Ground-state energy of soft matter in 7 dimensions with the flat-topped repulsion exp(−(r/1.26)⁸)

Identical classical particles lie in 7 dimensions at mean density 1, with the pair energy v(r) = exp(−(r/1.26)⁸). They may coincide. Bound e₀, the infimum of the energy per particle e over all periodic configurations, with any cell and any number of particles in it.

Bounds are rounded outwards (lower ones down, upper ones up). Unless stated otherwise, gaps come from the printed bounds.

Poisson summation gives, for any smooth and rapidly falling radial h,
e = [ĥ(0) − h(0)]/2 + ½ Σ n (v − h)(r) + ½ Σ m ĥ(k),
where n is the mean number of partners at distance r, m ≥ 0 is the Bragg intensity at |k| > 0 (1 for each reciprocal vector of a lattice), and transforms use exp(−2πik·x). The first term is Cohn and Kumar's bound if h ≤ v and ĥ ≥ 0. Numerically v̂(0) = 22.71, and v̂ dips to −0.31 at k = 1.02, so h = v isn't allowed. The E₇* crystal has its first Bragg shell at 1.346, and putting that at the dip would take (1.346/1.02)⁷ = 7.0 particles per site.

The best trial crystal from a wider scan, and four of its rivals, with each pair on a site costing v(0) = 1. Both v and e use the unrounded r, and e covers all shells, with the tail bounded.
crystal | per site | first three r (n) on other sites | v(r) | e, at most
E₇ | 3 | 1.575 (378), 2.227 (2268), 2.727 (6216) | 0.00261, <10⁻¹², <10⁻¹² | 1.494
D₇⁺ | 3 | 1.548 (192), 1.655 (252), 2.266 (1344) | 0.00562, 0.000145, <10⁻¹² | 1.558
E₇ | 4 | 1.641 (504), 2.32 (3024), 2.842 (8288) | 0.000258, <10⁻¹², <10⁻¹² | 1.565
D₇⁺ | 4 | 1.613 (256), 1.724 (336), 2.361 (1792) | 0.000748, 4.64×10⁻⁶, <10⁻¹² | 1.597
E₇* | 4 | 1.569 (224), 1.811 (504), 2.396 (2304) | 0.00311, 1.2×10⁻⁸, <10⁻¹² | 1.848
Thick alternating slabs of two crystals do better: E₇ with 4 per site (volume 0.87 per particle, e ≤ 1.719) and E₇ with 3 per site (volume 1.07 per particle, e ≤ 1.306). The lever rule gives them 7/20 and 13/20 of the particles, so e₀ ≤ 1.451.

A certificate of degree 3. With x = 0.8πr² and y = πk²/0.8, the transform takes x, x², x³ times e⁻ˣ to 3.5 − y, 15.75 − 9y + y², 86.625 − 74.25y + 16.5y² − y³ times 0.8^(−7/2) e⁻ʸ. So
h = (0.992 + 0.0323x + 0.165x² − 0.0278x³) e⁻ˣ has
ĥ = 0.8^(−7/2) (1.295625 + 0.54685y − 0.2937y² + 0.0278y³) e⁻ʸ.
Interval arithmetic proves h ≤ v and ĥ ≥ 0. It's nearly tight at r = 0 (v = 1.000, h = 0.9920), r = 1.62 (v = 0.0005715, h = 0.0005548) and k = 1.24 (ĥ = 5.0×10⁻⁵). With ĥ(0) = 2.8292 it gives e₀ ≥ 0.91.

Higher degrees, verified in the same way, with the best of five widths. Gaps are relative to the upper bound. The shells (uncertified) are the first with a weight over 0.001 in the relaxed optimum, the cheapest n, m ≥ 0 that obey Poisson's formula to that degree. No configuration need have them.
degree | x/πr² | r (n) | k (m) | lower bound | gap | seconds (for that width)
3 | 0.8 | 0 (1.58), 1.622 (542) | 1.237 (209) | 0.934 | 36% | 0.04
7 | 0.8 | 0 (1.99), 1.61 (471), 2.416 (5668) | 1.177 (157), 1.754 (1687) | 1.187 | 18% | 0.05
15 | 1 | 0 (2.08), 1.605 (448), 2.322 (3336) | 1.164 (146), 1.683 (1072) | 1.260 | 13% | 0.08
27 | 0.8 | 0 (2.08), 1.604 (446), 2.315 (3182) | 1.163 (145), 1.678 (1033) | 1.264 | 13% | 0.1
41 | 1.5 | 0 (2.08), 1.604 (447), 2.315 (3180) | 1.163 (145), 1.678 (1031) | 1.264 | 13% | 0.2
So 1.264 ≤ e₀ ≤ 1.451.

The gap, from unrounded values, shell by shell in the best trial state (within a slab, m is multiplied by its density):
crystal, per site | shell | n or m | share of gap
E₇, 4 | r = 0 | 3 | under 0.1%
E₇, 4 | r = 1.608 | 504 | 0.3%
E₇, 4 | k = 1.077 | 64.4 | 21.6%
E₇, 4 | k = 1.244 | 145 | 11.1%
E₇, 3 | r = 0 | 2 | under 0.1%
E₇, 3 | r = 1.59 | 378 | 5.6%
E₇, 3 | k = 1.089 | 52.3 | 21.9%
E₇, 3 | k = 1.258 | 118 | 20.3%
The density difference between the slabs, which is intensity near k = 0, supplies 9.3%. Farther shells supply 9.9%.

The last h also proves e₀ ≥ 1.764ρ − 0.5 at every density ρ. If no two particles are closer than r₀, h ≤ v is only needed beyond it, and degree 41 gives e ≥ 1.285 for r₀ = 0.1, e ≥ 1.348 for r₀ = 0.2 and e ≥ 1.464 for r₀ = 0.3. So no configuration that keeps all particles 0.3 apart can reach e₀.